Delsarte–Yudin bounds for 106 particles on the sphere S³ with the Gaussian core exp(−5r²)

N = 106 classical particles lie on the unit sphere in ℝ⁴, and r is the chord between two. The energy E sums exp(−5r²) over all 5565 pairs, and E₀ is its minimum.

Bounds are rounded outwards (lower ones down, upper ones up). Gaps come from the printed bounds, and shares of the gap are rounded so that they add up.

With t = x·y = 1 − r²/2, a pair has f(t) = exp(10t − 10). The zonal polynomials of S³ are P₁ = t, P₂ = (4t² − 1)/3, P₃ = 2t³ − t, P₄ = (16t⁴ − 12t² + 1)/5, P₅ = (16t⁵ − 16t³ + 3t)/3, P₆ = (64t⁶ − 80t⁴ + 24t² − 1)/7, P₇ = 16t⁷ − 24t⁵ + 10t³ − t, … By the addition theorem, each structure factor S_k = 1 + (1/53) Σ_pairs P_k(t) is a sum of squares. For h = Σ c_k P_k,
E = 5618 c₀ − 53 h(1) + Σ_pairs (f − h) + 53 Σ_(k≥1) c_k S_k,
so E₀ ≥ 5618 c₀ − 53 h(1) if h ≤ f and c₁, c₂, … ≥ 0.

Where should h touch f? The uniform moments are ⟨t^j⟩ = 0, 1/4, 0, 1/8, 0, 5/64, 0, 7/128, 0, … If S₁ to S_m vanished, a particle's 105 partners would have Σ t^j = 106⟨t^j⟩ − 1 = −1, 51/2, −1, 49/4, −1, 233/32, −1, 307/64, −1, … up to j = m. Rule m, the Gauss or Radau quadrature for these sums, puts w partners at each root t of a polynomial. As f's derivatives are nonnegative, its Hermite interpolant there is an h ≤ f. Each has c_k ≥ 0, and proves E₀ ≥ 53 Σ w f. The last column is the rule's own 1 + Σ w P_(m+1)(t), which no real configuration can make negative. The table skips some m, and its entries are calculated from the unrounded t and w.
m | polynomial | t (w) | f(t) | lower bound | S_(m+1)
1 | 105t + 1 | −0.010 (105) | 4.128×10⁻⁵ | 0.2 | −34
2 | (t + 1)(208t − 49) | −1 (20.83), 0.236 (84.17) | 2.061×10⁻⁹, 0.0004788 | 2.1 | −37
3 | 202t² + 6t − 49 | −0.508 (51.93), 0.478 (53.07) | 2.835×10⁻⁷, 0.005401 | 15.1 | −19
4 | (t + 1)(294t² − 86t − 49) | −1 (7.37), −0.287 (57.94), 0.580 (39.69) | 2.061×10⁻⁹, 2.564×10⁻⁶, 0.01498 | 31.5 | −21
7 | 608t⁴ + 80t³ − 426t² − 30t + 33 | −0.816 (13.87), −0.334 (36.65), 0.263 (37.77), 0.756 (16.71) | 1.296×10⁻⁸, 1.602×10⁻⁶, 0.0006301, 0.08713 | 78.45 | −7.9
8 | (t + 1)(880t⁴ − 192t³ − 528t² + 72t + 33) | −1 (1.78), −0.698 (20.18), −0.202 (36.29), 0.343 (32.5), 0.775 (14.25) | 2.061×10⁻⁹, 4.203×10⁻⁸, 6.033×10⁻⁶, 0.001402, 0.1059 | 82.39 | −6.9
9 | 272t⁵ + 80t⁴ − 240t³ − 48t² + 39t + 3 | −0.877 (7.81), −0.539 (23.86), −0.073 (33.17), 0.407 (27.55), 0.788 (12.6) | 7.062×10⁻⁹, 2.069×10⁻⁷, 2.192×10⁻⁵, 0.002647, 0.1201 | 84.149 | −2.8
10 | (t + 1)(1152t⁵ + 80t⁴ − 960t³ − 48t² + 144t + 3) | −1 (0.88), −0.807 (11), −0.461 (24.3), −0.021 (30.98), 0.427 (25.67), 0.791 (12.16) | 2.061×10⁻⁹, 1.427×10⁻⁸, 4.540×10⁻⁷, 3.689×10⁻⁵, 0.003248, 0.1241 | 84.445 | 1.7
At m = 11, 480t⁶ + 672t⁵ − 320t⁴ − 560t³ + 12t² + 84t + 3 has a root outside (−1, 1). Rule 10 has S₁₂ = 11, S₁₃ = −1.9, S₁₄ = −3.7, S₁₅ = 0.82, S₁₆ = 1.5.

For an explicit h of degree 7, round the nodes to −0.8, −0.8, −0.35, −0.35, 0.25, 0.25, 0.75, 0.75 (doubled where h is tangent). Calculated unrounded and shown to 6 decimals (or to one digit where that would give 0), f's divided differences are
order 0: 2×10⁻⁸, 2×10⁻⁸, 0.000001, 0.000001, 0.000553, 0.000553, 0.082085, 0.082085
order 1: 2×10⁻⁷, 0.000003, 0.000014, 0.00092, 0.005531, 0.163064, 0.82085
order 2: 0.000006, 0.000024, 0.00151, 0.007686, 0.315066, 1.315572
order 3: 0.000039, 0.001415, 0.010293, 0.279437, 2.001013
order 4: 0.001311, 0.008455, 0.244676, 1.565069
order 5: 0.006804, 0.152401, 1.200357
order 6: 0.093933, 0.676101
order 7: 0.375592
h = 2×10⁻⁸ + (2×10⁻⁷)(t + 0.8) + 0.000006(t + 0.8)² + 0.000039(t + 0.8)²(t + 0.35) + 0.001311(t + 0.8)²(t + 0.35)² + 0.006804(t + 0.8)²(t + 0.35)²(t − 0.25) + 0.093933(t + 0.8)²(t + 0.35)²(t − 0.25)² + 0.375592(t + 0.8)²(t + 0.35)²(t − 0.25)²(t − 0.75)
= −0.000938 + 0.001982t + 0.027771t² − 0.006532t³ − 0.191664t⁴ − 0.03257t⁵ + 0.488305t⁶ + 0.375592t⁷
= 0.020196 + 0.070699 P₁ + 0.119021 P₂ + 0.144771 P₃ + 0.130849 P₄ + 0.099528 P₅ + 0.053408 P₆ + 0.023475 P₇.
Here f − h = (t + 0.8)²(t + 0.35)²(t − 0.25)²(t − 0.75)² f⁽⁸⁾(ξ)/40320 ≥ 0, h(1) = 0.661947 and E₀ ≥ 78.3.

Rule 10 violates S₁₃ ≥ 0. Linear programs go further, with h ≤ f proved in interval arithmetic.
degree | k > 10 held at S_k ≈ 0 | nearest shells t (w) with w ≥ 0.01, uncertified | lower bound | next S_k ≤ −0.002 (k ≤ 30) | seconds
13 | 13 | −0.017 (30.69), 0.428 (25.54), 0.791 (12.14) | 84.454 | S₁₄ = −5.4 | 0.05
14 | 13, 14 | 0.023 (26.47), 0.436 (24.6), 0.792 (12.03) | 84.498 | S₁₅ = −4.1 | 0.04
15 | 13, 14, 15 | 0.097 (18.46), 0.445 (23.17), 0.793 (11.91) | 84.534 | S₁₆ = −3.9 | 0.05
16 | 13, 14, 15, 16 | 0.195 (13.4), 0.459 (20.78), 0.794 (11.78) | 84.565 | S₁₇ = −2.7 | 0.06
30 | 13, 14, 15, 16, 17, 18, 21, 22, 25, 26, 27, 28 | 0.279 (12.84), 0.476 (17.4), 0.794 (11.67) | 84.584 | – | 0.09

The best of 1000 numerical descents has, numerically, 29 kinds of site, with t from −0.972 to 0.843. Its verified energy gives 84.584 ≤ E₀ ≤ 84.851. Random positions average 134.97, so the correlation energy (the amount that the upper bound saves) is 50.12. Relative to the correlation energy, the gap is 169% at degree 1, 165% at 2, 139% at 3, 106% at 4, 13% at 7, 4.9% at 8, 1.4% at 9, 0.81% at 10, 0.79% at 13, 0.70% at 14, 0.63% at 15, 0.57% at 16 and 0.53% at 30.

Of the remaining gap of 0.267, Σ (f − h) supplies 34.4% (all shares are uncertified, and from unrounded values). Here the trial's pairs are assigned to the relaxed optimum's nearest shell in t, for the first 7 of 12:
r | partners, relaxed | partners, trial | share of gap
0.641 | 11.7 | 12.15 | 32.3%
1.023 | 17.4 | 17.79 | 1.8%
1.201 | 12.8 | 13.4 | 0.3%
1.436 | 21.0 | 14.49 | under 0.1%
1.517 | 6.15 | 13.25 | under 0.1%
1.643 | 10.3 | 8.49 | under 0.1%
1.755 | 13.1 | 10.96 | under 0.1%
The S_k supply 65.6%, with 13.6% from those that the next table leaves out. Forbidding P_k at degree 30 adds the last column to the relative gap. A 0 means zero within the solvers' tolerance.
k | c_k | relaxed S_k | trial S_k | share of gap | loss
1 | 0.0800 | 0 | 5.5×10⁻⁶ | under 0.1% | 169%
2 | 0.138 | 0 | 0.00027 | 0.8% | 166%
8 | 0.0258 | 0 | 0.0076 | 3.9% | 11%
9 | 0.00978 | 0 | 0.11 | 21.2% | 3.3%
10 | 0.00233 | 0 | 0.41 | 19.0% | 0.14%
11 | 0 | 4.3 | 4.5 | 0% | 0
12 | 0 | 4.7 | 3.0 | 0% | 0
13 | 0.000575 | 0 | 0.62 | 7.1% | 0.11%

No slack term can exceed the gap, so a ground state has S₁ ≤ 0.267/(53c₁) ≤ 0.063, or |Σx| ≤ 2.6.